An electron and a repulsive charge in a spherical cavity with a Robin wall: local-energy bounds

In effective atomic units, H = −½∇² + 1/r acts in the 3D continuum region r < 2, with ∂ψ/∂r = 0.25ψ at r = 2. Bound E, the lowest level with ℓ = 3, from both sides. Levels are counted within that sector.

Bounds, including intermediate ones, are rounded outwards (lower ones down, upper ones up). Gaps and shortfalls come from the printed numbers.

Since 1/r ≥ 0.5, and the lowest level without it is at least 2.225, E ≥ 2.725.

Put r = 2x and write the radial function as r³ f(x). On 0 < x < 1,
  Hf = [−x f″ − 8f′ + 4f]/(8x).
The boundary condition is f′(1) = −(5/2)f(1). If f > 0 inside, E lies between the extremes of the local energy e = Hf/f (Barta). For e to stay finite, f needs f′(0) = ½f(0) (the cusp).

For f = a₀ + a₁x + a₂x² that means a₀ − 2a₁ = 0 and 5a₀ + 7a₁ + 9a₂ = 0, so f = 18 + 9x − 17x². Then e = (171 − 34x)/(72 + 36x − 68x²), which is least near x = 0.39 and greatest at x = 1, so 2.08 ≤ E ≤ 3.425.

Degree 3 allows:
  f = 4 + 2x − 5x² + x³,
  f′ = 2 − 10x + 3x²,
  f″ = −10 + 6x,
  8x·Hf = 98x − 50x² + 4x³,
  e = (49 − 25x + 2x²)/(16 + 8x − 20x² + 4x³).
Expand both polynomials in x^j(1 − x)^(3 − j):
j | numerator | denominator | ratio
0 | 49 | 16 | 3.06
1 | 122 | 56 | 2.18
2 | 99 | 44 | 2.25
3 | 26 | 8 | 3.25
The denominators are positive, so f has no other zero and e is a weighted mean of the ratios. Rows 1 and 3, rounded outwards, prove 2.17 ≤ E ≤ 3.25.

Degree 7 does better:
  f = 144 + 72x − 164x² − 76x³ + 74x⁴ + 47x⁵ − 43x⁶ + 8x⁷,
  f′ = 72 − 328x − 228x² + 296x³ + 235x⁴ − 258x⁵ + 56x⁶,
  f″ = −328 − 456x + 888x² + 940x³ − 1290x⁴ + 336x⁵,
  8x·Hf = 3240x + 1624x² − 3560x³ − 2524x⁴ + 3542x⁵ − 956x⁶ + 32x⁷,
  e = (1620 + 812x − 1780x² − 1262x³ + 1771x⁴ − 478x⁵ + 16x⁶)/(576 + 288x − 656x² − 304x³ + 296x⁴ + 188x⁵ − 172x⁶ + 32x⁷).
Expand both polynomials in x^j(1 − x)^(7 − j):
j | numerator | denominator | ratio
0 | 1620 | 576 | 2.81250
1 | 12152 | 4320 | 2.81296
2 | 37112 | 13168 | 2.81835
3 | 58718 | 20896 | 2.81001
4 | 51863 | 18440 | 2.81253
5 | 25663 | 9108 | 2.81763
6 | 6637 | 2356 | 2.81706
7 | 699 | 248 | 2.81855
Rows 3 and 7 prove 2.81001 ≤ E ≤ 2.81855. Subdivision sharpens that to 2.81250 ≤ E ≤ 2.81855, with e least at x = 0.

The next level in the sector is Δ ≈ 7.09 higher. Polynomials fitted to flatten e about a numerical solution's energy, checked exactly, give:
degree | lower | upper | gap/Δ | seconds
4 | 2.71 | 2.87 | 0.023 | 0.006
6 | 2.8154 | 2.8191 | 5.2e-4 | 0.01
8 | 2.817058 | 2.817114 | 7.9e-6 | 0.01
10 | 2.81708694 | 2.81708751 | 8.0e-8 | 0.02

At E ≈ 2.817 the eigenfunction's series begins 1 + 0.5x − 1.14x² − 0.528x³ + 0.536x⁴ + 0.234x⁵, and f/144 begins 1 + 0.5x − 1.14x² − 0.528x³ + 0.514x⁴ + 0.326x⁵. The printed f of degree 7 has ⟨r⟩ ≈ 1.729, against 1.729 for the eigenfunction (both uncertified). Its bounds are 8.5e-4 Δ apart, while its mean energy is only 2.5e-8 Δ above E (from unrounded values). The comparison bound falls short of the best upper bound by 0.013 Δ (potential's minimum).

Local-energy bounds on the same level with ∂ψ/∂r = −σψ at r = 2:
σ | lower | upper
0 | 3.1452 | 3.1453
0.5 | 3.7033 | 3.7034
5 | 5.7335 | 5.7336
∞ (ψ = 0) | 6.8583 | 6.8584